Rydberg blockade on a nonagonal prism, at detuning Δ = 6

Among 18 atoms, the blockaded pairs are the path 1–2–…–9, the path 10–11–…–18, 1–9, 1–10, 2–11, 3–12, 4–13, 5–14, 6–15, 7–16, 8–17, 9–18, 10–18. No such pair may be doubly excited. In units of half the Rabi frequency, H = −Σ σˣᵢ − Δk on the allowed configurations, where k counts excited atoms and Δ = 6. Bound the lowest energy E₀.

Bounds, including those on Hψ/ψ, ⟨k⟩ and the cliques' levels, are rounded outwards (lower ones down, upper ones up). Widths come from the printed bounds.

Keeping the blockade only inside the cliques {1,10}, {2,11}, {3,12}, {4,13}, {5,14}, {6,15}, {7,16}, {8,9}, {17,18} enlarges the space, which can only lower the energy. Each clique is then a superatom whose drive grows as √size, with lowest level −(6 + √(36 + 4×2))/2 > −6.317, so E₀ ≥ −9×6.317 = −56.853.

Off-diagonal elements are ≤ 0, so E₀ ≥ min Hψ/ψ for any ψ > 0 (Barta). The N(k) configurations with k excitations leave at most F(k) atoms free to be excited. Take ψ = 2.8ᵏ. Then Hψ/ψ (last column) is lowest for an excited set that leaves the most free:
k | N | such a set | its free atoms | F | −k/2.8 − 6k − 2.8F ≥
0 | 1 | {} | {1…18} | 18 | −50.4
1 | 18 | {1} | {3…8,11…18} | 14 | −45.56
2 | 126 | {1,11} | {3…8,13…18} | 12 | −46.32
3 | 438 | {1,3,11} | {5,6,7,8,13…18} | 10 | −47.08
4 | 810 | {1,3,11,13} | {5,6,7,8,15,16,17,18} | 8 | −47.83
5 | 810 | {1,3,5,11,13} | {7,8,15,16,17,18} | 6 | −48.59
6 | 438 | {1,3,5,11,13,15} | {7,8,17,18} | 4 | −49.35
7 | 126 | {1,3,5,7,11,13,15} | {17,18} | 2 | −50.1
8 | 18 | {1,3,5,7,11,13,15,17} | {} | 0 | −50.86
So this ψ gives E₀ ≥ −50.86. From above, ψ = 5.6ᵏ weights the rows by N×31.36ᵏ, mostly k = 6 (2.0%), k = 7 (17.9%) and k = 8 (80.0%). The unrounded weights give ⟨k⟩ ≥ 7.778, so E₀ ≤ −(6 + 2/5.6)⟨k⟩ ≤ −49.44.

Now let ψ be any function of k. Barta gives E₀ ≥ −50.54 if every ratio r(k) = ψ(k+1)/ψ(k) has F(k)r(k) ≤ 50.54 − 6k − k/r(k−1). Rounding each down:
  r(0) = 50.54/18 → 2.807
  r(1) = (50.54 − 6 − 1/2.807)/14 → 3.155
  r(2) = (50.54 − 12 − 2/3.155)/12 → 3.158
  r(3) = (50.54 − 18 − 3/3.158)/10 → 3.159
  r(4) = (50.54 − 24 − 4/3.159)/8 → 3.159
  r(5) = (50.54 − 30 − 5/3.159)/6 → 3.159
  r(6) = (50.54 − 36 − 6/3.159)/4 → 3.16
  r(7) = (50.54 − 42 − 7/3.16)/2 → 3.162
and finally 50.54 − 48 − 8/3.162 ≈ 0.010 ≥ 0. This is a tridiagonal eigenproblem with squared off-diagonals (k+1)F(k) = 18, 28, 36, 40, 40, 36, 28, 16. Rayleigh's upper bound replaces F(k) by its mean (k+1)N(k+1)/N(k), giving 18, 2²×126/18 ≈ 28.0, 3²×438/126 ≈ 31.3, 4²×810/438 ≈ 29.6, 5²×810/810 ≈ 25.0, 6²×438/810 ≈ 19.5, 7²×126/438 ≈ 14.1, 8²×18/126 ≈ 9.14.

Barta's and Rayleigh's bounds, each optimized separately, with parameters counted after symmetry and widths relative to the 1.6152 that driving provably gains below −48:
  ψ(k), from the two tridiagonal eigenvalues (8 parameters): [−50.5330, −49.4486], 67%
  × a factor per free atom (9 parameters): [−49.6838, −49.6088], 4.6%
  × second-neighbour pair factors (11 parameters): [−49.6436, −49.6094], 2.1%
  eigenvector (all 2785 configurations): [−49.6153, −49.6152]

Eigenvectors also give E₀ ≥ −47.6811 at Δ = 5.75 and −51.5543 at 6.25. By concavity in Δ, the ground state's ⟨k⟩ lies between 4(49.6152 − 47.6811) = 7.7364 and 4(51.5543 − 49.6152) = 7.7564. So a measurement finds one of the 18 maximum independent sets with probability ≥ ⟨k⟩ − 7 ≥ 0.7364 (numerically 0.77).